Ising network of six spins with a staggered mode

With Pauli matrices X, Y, Z, and no cut-off on the quanta, whose energy is the unit,
H = h + a†a + gV(a + a†), g = 0.2,
h = 0.5(X₁ + X₂ + X₃ + X₄ + X₅ + X₆) + 0.5(Z₁Z₂ + Z₂Z₃ + Z₂Z₄ + Z₂Z₅ + Z₂Z₆ + Z₃Z₄ + Z₃Z₅ + Z₄Z₅),
V = Z₁ − Z₂ + Z₃ + Z₄ + Z₅ + Z₆.
Enclose the lowest energy E.

Bounds are rounded outwards (lower ones down, upper ones up). Gaps come from the printed numbers.

h has the lowest level −3.6373. With |A|² = A†A, dropping |a + gV|² leaves h − 0.04V² ≥ −4.151, where
V² = 6 − 2(Z₁Z₂ − Z₁Z₃ − Z₁Z₄ − Z₁Z₅ − Z₁Z₆ + Z₂Z₃ + Z₂Z₄ + Z₂Z₅ + Z₂Z₆ − Z₃Z₄ − Z₃Z₅ − Z₃Z₆ − Z₄Z₅ − Z₄Z₆ − Z₅Z₆).
The bound ignores the commutators
C = [h, V] = −i(Y₁ − Y₂ + Y₃ + Y₄ + Y₅ + Y₆),
D = [V, C] = −2(X₁ + X₂ + X₃ + X₄ + X₅ + X₆),
C†C = 6 − 2(Y₁Y₂ − Y₁Y₃ − Y₁Y₄ − Y₁Y₅ − Y₁Y₆ + Y₂Y₃ + Y₂Y₄ + Y₂Y₅ + Y₂Y₆ − Y₃Y₄ − Y₃Y₅ − Y₃Y₆ − Y₄Y₅ − Y₄Y₆ − Y₅Y₆).

Eigenstates have ⟨[H, Va]⟩ = ⟨(C − V)a − gV²⟩ = 0. Adding cg times this and its adjoint turns the square into |a + g(1 − c)V − gcC|², and leaves h − g²[(1 + c²)V² − c(1 − c)D + c²C†C]. Its lowest level, a lower bound on E for any c, is at least −4.135 at c = 0.05, −4.126 at 0.1, −4.122 at 0.15, −4.125 at 0.2 and −4.133 at 0.25 (near the best of eleven values tried, 20 ms in all). For c = 0.15 the operator is
h − 0.0409V² + 0.0051D − 0.0009C†C = −0.2508 + 0.4898(X₁ + X₂ + X₃ + X₄ + X₅ + X₆) + 0.0018(Y₁Y₂ − Y₁Y₃ − Y₁Y₄ − Y₁Y₅ − Y₁Y₆ + Y₂Y₃ + Y₂Y₄ + Y₂Y₅ + Y₂Y₆ − Y₃Y₄ − Y₃Y₅ − Y₃Y₆ − Y₄Y₅ − Y₄Y₆ − Y₅Y₆) + 0.5818(Z₁Z₂ + Z₂Z₃ + Z₂Z₄ + Z₂Z₅ + Z₂Z₆) − 0.0818(Z₁Z₃ + Z₁Z₄ + Z₁Z₅ + Z₁Z₆ + Z₃Z₆ + Z₄Z₆ + Z₅Z₆) + 0.4182(Z₃Z₄ + Z₃Z₅ + Z₄Z₅).

The adiabatic bound works with the coordinate q = (a + a†)/2 instead. The zero-point energy of an oscillator of frequency κ gives a†a ≥ (1 − κ²)q² − (1 − κ)/2, and what is left can be minimized at each q. The lowest level of h + 0.4qV is concave in q, so it lies above its chords, and its slope is at most 2.4 in size. At q = 0, ±0.2, …, ±1.4 it is at least −3.638, −3.77, −4.018, −4.301, −4.605, −4.926, −5.263, −5.614. With κ = 0.3 the worst piece is −3.321 − 1.605q + 0.91q² − 0.35, at q ≈ 0.882, so E ≥ −4.379. A finer and wider grid gives −4.377 at κ = 0.3, and a coherent state at q = 0.8 gives E ≤ −3.964.

Ritz gives −3.906 with 1 quantum, −4.001 with 2, −4.0438 with 4 and −4.0466368 with 8. From below, E ≥ x if every 64×64 pivot Fₙ = h + n − x − (n + 1)g²VFₙ₊₁⁻¹V is positive, where a completed square shows Fₙ ≥ n/2 for large n. With that and Ritz at 18 quanta, E is in [−4.0466387, −4.0466386] (90 ms). Relative to the shift from h's level (≈ 0.409) the gaps are 26% (square), 18% (commutator) and 81% (adiabatic).

uncertified means | h | V² | D | C†C
lowest level at c = 0 | −3.53 | 15.62 | 9.03 | 3.84
at c = 0.15 | −3.51 | 15.96 | 8.90 | 3.90
Ritz state, with ⟨a†a⟩ ≈ 0.50 | −3.43 | 16.15 | 8.43 | 5.77

As g varies, with the lower bounds on the left:
g | square | commutator (c) | adiabatic (κ) | E | coherent state
0.05 | −3.664 | −3.662 (0.2) | −3.701 (0.88) | [−3.657, −3.656] | −3.637
0.1 | −3.748 | −3.738 (0.2) | −3.854 (0.7) | [−3.717, −3.716] | −3.637
0.15 | −3.901 | −3.882 (0.2) | −4.074 (0.5) | [−3.835, −3.834] | −3.733
0.2 | −4.151 | −4.122 (0.15) | −4.377 (0.3) | [−4.047, −4.046] | −3.964
0.3 | −5.166 | −5.140 (0.1) | −5.473 (0.1) | [−5.047, −5.046] | −4.997
0.4 | −7.243 | −7.229 (0.05) | −7.641 (0.05) | [−7.171, −7.170] | −7.151